A gap by homotopy, when a simple bound is too crude: 4 electrons in 4 orbitals of dimethylzinc with its Zn–C3 bond stretched to 4.10 Å

Dimethylzinc (C₂H₆Zn, SMILES C[Zn]C, with its heavy atoms numbered from the left), with its Zn–C3 bond stretched from 2.04 to 4.10 Å. Bond lengths in Å: C1–Zn 2.04. We keep 4 electrons in 4 delocalized RHF/def2-SVP orbitals, named by their main parts, and freeze the other 44. Filled in the mean field: 1 = σ(C1–Zn), 2 = σ(Zn–C3). Empty: 3 = σ*(C1–Zn) − σ*(C1–Zn–C3), 4 = σ*(C1–Zn) + σ*(C1–Zn–C3).
H = Σ h_pq E_pq + ½ Σ (pq|rs) (E_pq E_rs − δ_qr E_ps), where E_pq = a†_p↑ a_q↑ + a†_p↓ a_q↓. It is defined by these rounded integrals, in millihartree, with h_pq = h_qp and (pq|rs) = (qp|rs) = (rs|pq). Any others are small, and are set to zero.
h11 = −1296, h22 = −898, h33 = −872, h44 = −639, h12 = 42, h13 = 39, h14 = −28, h23 = −33, h24 = 37, h34 = 53
(11|11) = 487, (11|22) = 163, (11|33) = 230, (11|44) = 399, (22|22) = 344, (22|33) = 295, (22|44) = 185, (33|33) = 297, (33|44) = 240, (44|44) = 360
(12|12) = 17, (13|13) = 39, (14|14) = 75, (23|23) = 124, (24|24) = 20, (34|34) = 46
(11|12) = −56, (11|13) = −68, (11|14) = 44, (11|23) = 76, (11|24) = −30, (11|34) = −81, (22|12) = 14, (22|13) = 12, (22|14) = −2, (22|23) = −95, (22|24) = 1, (22|34) = 44, (33|12) = 7, (33|13) = 9, (33|14) = 4, (33|23) = −32, (33|24) = 1, (33|34) = 26, (44|12) = −34, (44|13) = −40, (44|14) = 36, (44|23) = 63, (44|24) = −16, (44|34) = −53
(12|13) = 25, (12|14) = −22, (12|23) = −5, (12|24) = 13, (12|34) = 23, (13|14) = −40, (13|23) = 2, (13|24) = 20, (13|34) = 32, (14|23) = 4, (14|24) = −16, (14|34) = −26, (23|24) = 20, (23|34) = −25, (24|34) = 20

The aim is a proved window on the lowest singlet level, starting from an operator below H whose levels can be written down. The exact low levels and their states were computed first, by diagonalization. No proof relies on them, but they were used to pose the problem, and help to choose where to start, which bounds to try or keep and when to stop. A ket such as |2ud0⟩ is the normalized, spin-adapted configuration with those occupations n1, n2, …, where u and d are single electrons that raise and lower the running spin by ½ (Condon–Shortley phases, creators in orbital order). Numbers are shown rounded, so 0.00 need not be exactly zero, and bounds are rounded outwards. Any number whose inputs aren't all shown comes from unrounded values, and a list of the lowest or largest may stop within a tie.

Setting up
E₁ ≤ E₂ ≤ … are the levels of H on the 20 singlet configurations of 4 electrons.
Measure energies from ⟨2200|H|2200⟩ = 2h11 + 2h22 + (11|11) + (22|22) + 4(11|22) − 2(12|12) = −2·1296 − 2·898 + 487 + 344 + 4·163 − 2·17 = −2939. The mean field of |2200⟩, F_pq = h_pq + Σ_r n_r [(pq|rr) − ½(pr|rq)], has F11 = −500, F22 = −245, F33 = 15 and F44 = 434, with the rest at most 1 in size.
The lowest diagonal energies:
  |2200⟩ at 0
  ⟨2ud0|H|2ud0⟩ = F33 − F22 − (22|33) + 2(23|23) = 15 + 245 − 295 + 2·124 = 213
  ⟨2020|H|2020⟩ = 2F33 − 2F22 + (22|22) + (33|33) − 4(22|33) + 2(23|23) = 2·15 + 2·245 + 344 + 297 − 4·295 + 2·124 = 229
  ⟨u2d0|H|u2d0⟩ = F33 − F11 − (11|33) + 2(13|13) = 15 + 500 − 230 + 2·39 = 363
  |ud20⟩ at 365

A trial state for E₁
Let ψ be the normalized lowest state in a trial space of selected configurations, with the mean μ (an upper bound), the residual r = (H − μ)ψ and the variance σ² = |r|². Select |2200⟩. Then μ = 0.0 and σ² = 28800. Adding a configuration f, with residual r and Δ = H_ff − μ, should lower μ by the second-order gain √(Δ²/4 + r²) − Δ/2 ≈ r²/Δ. Each addition cancels its share of σ², but brings new residuals.
Candidates to add:
  |2020⟩: r = 124, Δ = 229, gain 54, share 53%
  |02ud⟩: r = −57, Δ = 1078, gain 3.0, share 11%
  |0202⟩: r = 75, Δ = 1269, gain 4.4, share 20%
Add |2020⟩, the best one of these for μ. Then μ = −54.28 and σ² = 16300. Instead, |02ud⟩ gives μ = −3.0, σ² = 27300; |0202⟩ gives μ = −4.4, σ² = 23700. If the first level is E and the second is at least β > μ, then ⟨(H − E)(H − β)⟩ ≥ 0 gives Temple's bound E ≥ μ − σ²/(β − μ), whose last term is the loss.

Dropping every square
For any occupations ν, put ρ_pp = n_p − ν_p and, for p < q, ρ_pq = E_pq + E_qp. With a and b running over these pairs, H = c + Σ u_a ρ_a + W, where W = ½ Σ (a|b) ρ_a ρ_b and u_pq = h_pq + Σ_r [ν_r (pq|rr) − ½(pr|rq)]. Any part of W with a positive definite matrix is a sum of squares and can be dropped, as in Onsager's argument.
Take ν from |2200⟩, so that u_pq = F_pq + ½ Σ_r (ν_r − 1)(pr|rq):
  u11 = −500 + ½(487 + 17 − 39 − 75) = −305
  u22 = −245 + ½(17 + 344 − 124 − 20) = −136.5
  u33 = 15 + ½(39 + 124 − 297 − 46) = −75
  u44 = 434 + ½(75 + 20 − 46 − 360) = 278.5
  u13 = 0 + ½(−68 − 5 − 9 + 26) = −28
  u23 = −1 + ½(25 − 95 + 32 − 20) = −30
  u12 = −14, u14 = −6.5, u24 = 10, u34 = 2.5
There W has the mean ½ Σ (pq|pq)⟨ρ_pq²⟩ = 39 + 75 + 124 + 20 = 258, so c = −258. The rounded matrix (a|b) is positive definite, by an exact check, once 1.5 is added to each (pq|pq) with p < q. As ρ_pq² ≤ 4, this shows that W ≥ −½·1.5·4·6 = −18. That leaves the one-electron operator 607 + Σ u_pq E_pq. Rotating the orbitals to diagonalize u turns its diagonal into −310.2, −145.6, −61.0 and 278.8. The lowest fillings in this sector:
  2200, one singlet: 607 − 2·310.2 − 2·145.64 = −304.7
  2110, one singlet: −304.67 + 145.64 − 61.0 = −220.03
  2020, one singlet: −304.7 + 2·145.64 − 2·61.0 = −135.4
  1210, one singlet: −304.7 + 310.2 − 61.0 = −55.5
  1120, one singlet: −304.67 + 310.2 + 145.64 − 2·61.0 = 29.2
  2101, one singlet: −304.7 + 145.64 + 278.83 = 119.8
  0220, one singlet: −304.7 + 2·310.2 − 2·61.0 = 193.7
  2011, one singlet: −304.7 + 2·145.64 − 61.0 + 278.8 = 204.4
  1201, one singlet: −304.67 + 310.2 + 278.83 = 284.4
So E₁ ≥ −305, E₂ ≥ −221, E₇ ≥ 193 and E₈ ≥ 204. With β = −221, which isn't above μ, there's no bound yet.

Putting the squares back gradually
Call that one-electron operator B. As V = H − B ≥ 0, every level of H(s) = B + sV rises with s. So start from a level of B that is high enough, and raise s, so that the level below rises towards it. A lower bound on that level there holds for all larger s, which leaves one level fewer to follow (Goerisch's and Plum's homotopy).
The eigenvalues θ₁ ≤ θ₂ ≤ … of H in a trial space of selected configurations (Ritz values) bound the levels from above. Their unit vectors φ_k, with the largest coefficient positive, have residuals r_k = (H − θ_k)φ_k outside that space. Lehmann's bound is Temple's for m states at once. If level m + 1 is at least β > θ_m, then levels 1 to m are at least the eigenvalues, in order, of the matrix L_kl = θ_k δ_kl − r_k·r_l/√((β − θ_k)(β − θ_l)). For every s, select the 15 configurations with at most two electrons moved from |2200⟩. Each bound is L's top eigenvalue. At each stage, scan all the remaining s up to 1, in steps of 0.02, and take the one with the highest bound plus 15s, which favours long steps. The rows show that s, up to two others near it and the one nearest the estimate. The homotopy was run from each of B's levels 3 to 8, in each of two trial spaces. The run below was picked, among those of at most four stages that raise s at least twice, for a wide gap at a low cost.
At s = 0, θ₇ = 194 belongs to 0.97|0220⟩ − 0.18|u2d0⟩ + …, in which ⟨V⟩ = 685. So it should reach β = 204 near s = 10/685 = 0.01. From the scan:
  s = 0: θ₇ = 194.2, L77 = 194.21 − 189/9.79 = 174.9, the other entries lift the top eigenvalue to 175.1, level 7 ≥ 175
  s = 0.02: θ₇ = 208.0, too far
Take s = 0, so E₇ ≥ 175.
At s = 0, θ₆ = 121 belongs to 0.92|2u0d⟩ + 0.34|20ud⟩ + …, in which ⟨V⟩ = 549. So it should reach β = 175 near s = 54/549 = 0.10. From the scan:
  s = 0: θ₆ = 120.6, L66 = 120.6 − 260/54.4 = 115.8, level 6 ≥ 115
  s = 0.08: θ₆ = 160.7, L66 = 160.7 − 113/14.3 = 152.8, level 6 ≥ 152
  s = 0.1: θ₆ = 169.4, L66 = 169.43 − 103/5.57 = 150.9, level 6 ≥ 150
Take s = 0.08, so E₆ ≥ 152.
At s = 0.08, θ₅ = 67 belongs to 0.87|ud20⟩ + 0.43|u2d0⟩ + …, in which ⟨V⟩ = 462. So it should reach β = 152 near s = 0.08 + 85/462 = 0.26. From the scan:
  s = 0.2: θ₅ = 121.1, L55 = 121.1 − 150/30.9 = 116.2, level 5 ≥ 116
  s = 0.24: θ₅ = 138.6, L55 = 138.6 − 179/13.4 = 125.2, level 5 ≥ 125
  s = 0.26: θ₅ = 147.3, L55 = 147.31 − 196/4.69 = 105.5, the other entries lift the top eigenvalue to 106.3, level 5 ≥ 106
Take s = 0.24, so E₅ ≥ 125.
At s = 0.24, θ₄ = 16 belongs to 0.82|u2d0⟩ − 0.55|ud20⟩ + …, in which ⟨V⟩ = 268. So it should reach β = 125 near s = 0.24 + 109/268 = 0.65. From the scan:
  s = 0.52: θ₄ = 86.3, L44 = 86.3 − 1296/38.7 = 52.8, the other entries lift the top eigenvalue to 61.0, level 4 ≥ 61
  s = 0.58: θ₄ = 104.0, L44 = 104.0 − 2380/21.0 = −9.3, the other entries lift the top eigenvalue to 65.3, level 4 ≥ 65
  s = 0.6: θ₄ = 112.3, L44 = 112.3 − 2810/12.7 = −109.0, the other entries lift the top eigenvalue to 64.2, level 4 ≥ 64
  s = 0.64: θ₄ = 131.6, too far
Take s = 0.58, so E₄ ≥ 65. There θ₃ = 92.5 leaves no room for another step, but the same matrix gives E₃ ≥ 1. There θ₂ = 23.8 leaves no room for another step, but the same matrix gives E₂ ≥ −21.

Closing the window on E₁
With β = −21, E₁ ≥ −54.28 − 16340/33.28 = −546. From here, aim for a window of at most 10 on E₁.

Improving the trial state for E₁
The largest |r| are 69 on |0202⟩, 52 on |02ud⟩ and 50 on |20ud⟩. Totals above each cut:
  above 30: six configurations, gain 17, share 84%
  above 20: nine configurations, gain 19, share 96%
  above 10: 12 configurations, gain 19, share 99.8%
  above 1: 16 configurations, gain 19, share 99.99991%
This step's goal is to bring the window on E₁ below 9.2. Of the cuts on |r| that were tried (50, 30, 20 and 10), take the highest that meets the goal. Add all above 10, and then any whose new residuals are above it, which takes the trial space from two to 16 configurations. Then μ = −74.96 and σ² = 69.3. So E₁ ≥ −74.958 − 69.3/54.0 = −76.25.

Result
So E₁ lies in [−76.25, −74.95], a window of 1.3. Diagonalization gives E₁ = −75.165 and E₂ = 145 (computed).

A second case: one C–H σ bond and one Zn–C σ bond of dimethylzinc with its Zn–C3 bond stretched to 2.85 Å

Dimethylzinc (C₂H₆Zn, SMILES C[Zn]C, with its heavy atoms numbered from the left), with its Zn–C3 bond stretched from 2.04 to 2.85 Å. Bond lengths in Å: C3–H9 1.09. We keep 4 electrons in 4 localized RHF/def2-SVP orbitals, and freeze the other 44. Filled in the mean field: 1 = σ(C3–H9), 2 = σ(Zn–C3). Empty: 3 = σ*(Zn–C3), 4 = σ*(C3–H9).
Now H has these integrals:
h11 = −1993, h22 = −1448, h33 = −1040, h44 = −1131, h12 = −107, h13 = 10, h14 = −121, h23 = 312, h24 = −44, h34 = 29
(11|11) = 690, (11|22) = 351, (11|33) = 293, (11|44) = 629, (22|22) = 431, (22|33) = 353, (22|44) = 357, (33|33) = 334, (33|44) = 299, (44|44) = 628
(12|12) = 18, (13|13) = 13, (14|14) = 150, (23|23) = 104, (24|24) = 17, (34|34) = 14
(11|12) = 15, (11|13) = 9, (11|14) = −4, (11|23) = −122, (11|24) = 25, (11|34) = −3, (22|12) = 21, (22|13) = −14, (22|14) = 69, (22|23) = −83, (22|24) = 4, (22|34) = 1, (33|12) = 12, (33|13) = −10, (33|14) = 59, (33|23) = −40, (33|24) = 2, (33|34) = 3, (44|12) = 10, (44|13) = 9, (44|14) = −5, (44|23) = −128, (44|24) = 17, (44|34) = 2
(12|13) = −14, (12|14) = 11, (12|23) = −10, (12|24) = 13, (12|34) = −12, (13|14) = −6, (13|24) = −10, (13|34) = 11, (14|23) = −43, (14|24) = −7, (14|34) = 8, (23|24) = −2, (23|34) = −3, (24|34) = −14

The aim is a proved window on the lowest singlet level, starting from an operator below H whose levels can be written down. Again the exact levels and states were used to pose the problem, and help to choose where to start, which bounds to try or keep and when to stop.

Setting up
E₁ ≤ E₂ ≤ … are the levels of H on the 20 singlet configurations of 4 electrons.
Measure energies from ⟨2200|H|2200⟩ = 2h11 + 2h22 + (11|11) + (22|22) + 4(11|22) − 2(12|12) = −2·1993 − 2·1448 + 690 + 431 + 4·351 − 2·18 = −4393. The mean field of |2200⟩ has F11 = −619, F22 = −333, F33 = 135, F44 = 674, F12 = −71 and F34 = 33, with the rest at most 1 in size.
The lowest diagonal energies:
  |2200⟩ at 0
  ⟨2ud0|H|2ud0⟩ = F33 − F22 − (22|33) + 2(23|23) = 135 + 333 − 353 + 2·104 = 323 (σ(Zn–C3) → σ*(Zn–C3))
  ⟨u2d0|H|u2d0⟩ = F33 − F11 − (11|33) + 2(13|13) = 135 + 619 − 293 + 2·13 = 487 (σ(C3–H9) → σ*(Zn–C3))
  ⟨2020|H|2020⟩ = 2F33 − 2F22 + (22|22) + (33|33) − 4(22|33) + 2(23|23) = 2·135 + 2·333 + 431 + 334 − 4·353 + 2·104 = 497 (σ(Zn–C3)² → σ*(Zn–C3)²)
  |2u0d⟩ at 684

A trial state for E₁
Select |2200⟩. Then μ = 0.0 and σ² = 40000.
Candidates to add:
  |2020⟩: r = 104, Δ = 497, gain 21, share 27%
  |uudd⟩ (σ(C3–H9) σ(Zn–C3) → σ*(Zn–C3) σ*(C3–H9)): r = −57, Δ = 1173, gain 2.8, share 8%
  |udud⟩: r = 53, Δ = 953, gain 2.9, share 7%
  |0202⟩ (σ(C3–H9)² → σ*(C3–H9)²): r = 150, Δ = 1688, gain 13, share 56%
Add |2020⟩ and |0202⟩, the best two of these for μ. Then μ = −33.46 and σ² = 6170.

Dropping every square
Take ν from |2200⟩, so that u_pq = F_pq + ½ Σ_r (ν_r − 1)(pr|rq):
  u11 = −619 + ½(690 + 18 − 13 − 150) = −346.5
  u22 = −333 + ½(18 + 431 − 104 − 17) = −169
  u33 = 135 + ½(13 + 104 − 334 − 14) = 19.5
  u44 = 674 + ½(150 + 17 − 14 − 628) = 436.5
  u12 = −71 + ½(15 + 21 + 7) = −49.5
  u23 = −1 + ½(−14 − 83 + 40 + 14) = −22.5
  u13 = 1.5, u14 = 1.5, u24 = −0.5, u34 = 26.5
There W has the mean ½ Σ (pq|pq)⟨ρ_pq²⟩ = 13 + 150 + 104 + 17 = 284, so c = −284. The matrix (a|b) is positive definite, by an exact check, so W ≥ 0. That leaves the one-electron operator 747 + Σ u_pq E_pq. Rotating the orbitals to diagonalize u turns its diagonal into −359.4, −158.9, 20.6 and 438.2. The lowest fillings in this sector:
  2200, one singlet: 747 − 2·359.4 − 2·158.9 = −289.6
  2110, one singlet: −289.6 + 158.9 + 20.6 = −110.1
  2020, one singlet: −289.6 + 2·158.9 + 2·20.6 = 69.4
  1210, one singlet: −289.6 + 359.4 + 20.6 = 90.4
  1120, one singlet: −289.6 + 359.4 + 158.9 + 2·20.6 = 269.9
  2101, one singlet: −289.6 + 158.9 + 438.2 = 307.5
So E₁ ≥ −290, E₂ ≥ −111, E₄ ≥ 90 and E₅ ≥ 269. With β = −111, which isn't above μ, there's no bound yet.

Putting the squares back gradually
For every s, select the 19 configurations with at most three electrons moved from |2200⟩. The homotopy was run from each of B's levels 3 to 8, in each of two trial spaces. The run below was picked, among those of at most four stages that raise s at least twice, for a wide gap at a low cost.
At s = 0, θ₄ = 90 belongs to 0.96|u2d0⟩ + 0.25|2ud0⟩ + …, in which ⟨V⟩ = 446. So it should reach β = 269 near s = 179/446 = 0.40. From the scan:
  s = 0.34: θ₄ = 230.5, L44 = 230.5 − 36.6/38.5 = 229.5, level 4 ≥ 229
  s = 0.4: θ₄ = 253.0, L44 = 253.04 − 74.5/16.0 = 248.4, the other entries lift the top eigenvalue to 251.6, level 4 ≥ 251
  s = 0.42: θ₄ = 260.5, L44 = 260.45 − 92.36/8.55 = 249.65, the other entries lift the top eigenvalue to 257.9, level 4 ≥ 257
  s = 0.46: θ₄ = 275.1, too far
Take s = 0.42, so E₄ ≥ 257.
At s = 0.42, θ₃ = 232 belongs to 0.92|2020⟩ + 0.34|ud20⟩ + …, in which ⟨V⟩ = 407. So it should reach β = 257 near s = 0.42 + 25/407 = 0.48. From the scan:
  s = 0.42: θ₃ = 232.4, L33 = 232.4 − 2960/24.6 = 112.1, level 3 ≥ 112
  s = 0.48: θ₃ = 257.0, L33 = 256.980627 − 3768.2/0.019373 = −194250, the other entries lift the top eigenvalue to 81.7, level 3 ≥ 81
Take s = 0.42, so E₃ ≥ 112.
At s = 0.42, θ₂ = 59 belongs to 0.95|2ud0⟩ − 0.28|u2d0⟩ + …, in which ⟨V⟩ = 382. So it should reach β = 112 near s = 0.42 + 53/382 = 0.56. From the scan:
  s = 0.48: θ₂ = 81.7, L22 = 81.7 − 6.63/30.3 = 81.5, level 2 ≥ 81
  s = 0.54: θ₂ = 104.1, L22 = 104.07 − 25.9/7.93 = 100.8, level 2 ≥ 100
  s = 0.56: θ₂ = 111.4, L22 = 111.442 − 36.1/0.558 = 46.7, level 2 ≥ 46
  s = 0.58: θ₂ = 118.8, too far
Take s = 0.54, so E₂ ≥ 100.

Closing the window on E₁
With β = 100, E₁ ≥ −33.46 − 6170/133.5 = −80. From here, aim for a window of at most 5 on E₁.

Improving the trial state for E₁
The largest |r| are 47 on |udud⟩, 38 on |0022⟩ and 35 on |uudd⟩. Totals above each cut:
  above 30: three configurations, gain 3.9, share 78%
  above 10: nine configurations, gain 5.3, share 98%
  above 3: 13 configurations, gain 5.4, share 99.9%
This step's goal is to bring the window on E₁ below 4.6. Of the cuts on |r| that were tried (30, 20 and 10), take the highest that meets the goal. Add all above 10, and then any whose new residuals are above it, which takes the trial space from three to 13 configurations. Then μ = −38.30 and σ² = 157. So E₁ ≥ −38.30 − 157/138 = −39.44.

Result
So E₁ lies in [−39.44, −38.3], a window of 1.14. Diagonalization gives E₁ = −38.404 and E₂ = 264 (computed).